Relaxation of a shock in a biased exclusion process with up to 2 particles a site

A particle hops from a site with a to a neighbour with b at rate u(a)v(b) times 9/10 to the right and 1/10 to the left, where u(1…2) = 1, 3 and v(0…1) = 4, 1. Detailed balance makes minus the generator similar to a symmetric H = Σhᵢ on the infinite chain. Bound Δ, the infimum of its positive spectrum over finite changes to the empty chain, the full chain and the kink that is empty on the left and full on the right.

All bounds are rounded outwards (lower ones down, upper ones up). The percentage width comes from the printed bounds, as does the percentage after “at least”, which is rounded down.

By occupations, minus the generator has these nonzero blocks on one bond:
01 10: [[2,−2], [−18,18]]/5, eigenvalues 0, 4
02 11 20: [[12,−12,0], [−9,10,−1], [0,−108,108]]/10, characteristic polynomial x(5x² − 65x + 114), eigenvalues 0, (65 − √1945)/10, (65 + √1945)/10
12 21: [[3,−3], [−27,27]]/10, eigenvalues 0, 3
The largest eigenvalue of any block is at most 11. The slowest blocks on two bonds are
001 010 100: [[2,−2,0], [−18,20,−2], [0,−18,18]]/5, eigenvalues 0, 14/5, 26/5
002 011 020 101 110 200: [[12,−12,0,0,0,0], [−9,14,−1,−4,0,0], [0,−108,120,0,−12,0], [0,−36,0,40,−4,0], [0,0,−9,−36,46,−1], [0,0,0,0,−108,108]]/10, eigenvalues 0, 1.88, 3.45, 5.45, 11.0, …
012 021 102 111 120 201 210: [[7,−3,−4,0,0,0,0], [−27,39,0,−12,0,0,0], [−36,0,48,−12,0,0,0], [0,−9,−9,20,−1,−1,0], [0,0,0,−108,111,0,−3], [0,0,0,−108,0,112,−4], [0,0,0,0,−27,−36,63]]/10, eigenvalues 0, 1.40, 4.19, 5.53, 5.95, …
022 112 121 202 211 220: [[12,−12,0,0,0,0], [−9,13,−3,−1,0,0], [0,−27,30,0,−3,0], [0,−108,0,120,−12,0], [0,0,−27,−9,37,−1], [0,0,0,0,−108,108]]/10, eigenvalues 0, 1.79, 2.83, 4.21, 10.9, …
122 212 221: [[3,−3,0], [−27,30,−3], [0,−27,27]]/10, eigenvalues 0, 21/10, 39/10

Upper bounds. A lone particle or hole has the band w(1 − (3/5)cos k), with w = 4 or 3, so Δ ≤ 6/5. A kink's sector has exactly one zero mode, so by min–max the second level of any truncation is at least Δ. The configurations …00122…, …001022…, …002122…, …0010022…, …0011122…, …0022122… give [[7,−4,−3,0,0,0], [−36,52,0,−4,−12,0], [−27,0,42,0,−12,−3], [0,−36,0,52,0,0], [0,−9,−9,0,27,0], [0,0,−27,0,0,42]]/10, whose lowest level is about 0.0799 and whose second is at most 2.10. A droplet, a few particles in the empty chain or holes in the full one, has no zero mode, so its first level counts. It is taken up to translation, at k = 0. Keeping more and more configurations:
sector of | configurations kept | Δ ≤ | seconds, including any abandoned larger truncations
…0022… | 5, 19, 147 | 1.99, 1.56, 1.18 | 0.8
…00122… | 6, 22, 164 | 2.10, 1.20, 1.0357 | 0.8
…00200… | 3, 5, 9, 15, 31 | 3.29, 2.93, 2.88, 2.87, 2.87 | 0.05
…002100… | 8, 19, 53, 134, 526 | 4.12, 3.81, 3.77, 3.77, 3.77 | 1
…22022… | 3, 5, 9, 15, 31 | 2.60, 2.30, 2.24, 2.24, 2.24 | 0.04
…220122… | 8, 19, 53, 134, 526 | 3.41, 3.12, 3.07, 3.07, 3.07 | 1

Lower bounds. Let εₘ be the least nonzero level of m consecutive terms with open ends. Terms more than 1 apart commute, so their products are ≥ 0, and ‖h‖ ≤ 11. Squaring the block and adding its translates, as Knabe did, then gives Δ ≥ (mεₘ − 11)/(m − 1), which no length below makes positive. More flexibly, a semidefinite program makes Σᵢⱼhᵢhⱼ/(m − |i − j|) − γΣhᵢ/m + Y⊗1 − 1⊗Y ≥ 0 on the block, where Y acts on the excited states of m − 1 terms, within each class of strings that they connect. Over all translates Y cancels and only distant products are missing, so H² ≥ γH and Δ ≥ γ.
m | largest matrix | εₘ ≥ | particles in it | unknowns in Y | γ | seconds
2 | 7 | 1.398 | 3 | 5 | 0.831 | 0.03
3 | 19 | 1.220 | 5 | 57 | 1.007 | 0.08
4 | 51 | 1.122 | 5 | 513 | 1.021 | 0.4
5 | 141 | 1.078 | 7 | 4355 | 1.0278 | 23
6 | 393 | 1.058 | 7 | – | not run | 0.5

What mattered at m = 4. Each version of that inequality is limited by a worst block state (uncertified), whose products at distance 0, 1, … add up to about the best γ, in units of its energy. With Y = 0 it has 6, 38, 47, 9% of its energy on successive terms, whereas Y forces equal shares.
version | % of its energy in the leading parts of h, by particles n on the bond | products by distance | γ
Y = 0 | n = 2: 48, n = 3: 29, n = 1: 23 | 2.845, −2.284, 0.007, 0.0001 | 0.567
no products beyond distance 1 | n = 2: 42, n = 3: 38, n = 1: 20 | 2.852, −1.843 | 1.009
full | n = 2: 42, n = 3: 39, n = 1: 19 | 2.836, −1.818, 0.003, 0.001 | 1.021

So 1.0278 ≤ Δ ≤ 1.0357, a width of 0.76% of the upper bound. The sector of …00122… therefore has a level at least 13% below the lone particle's and hole's bands.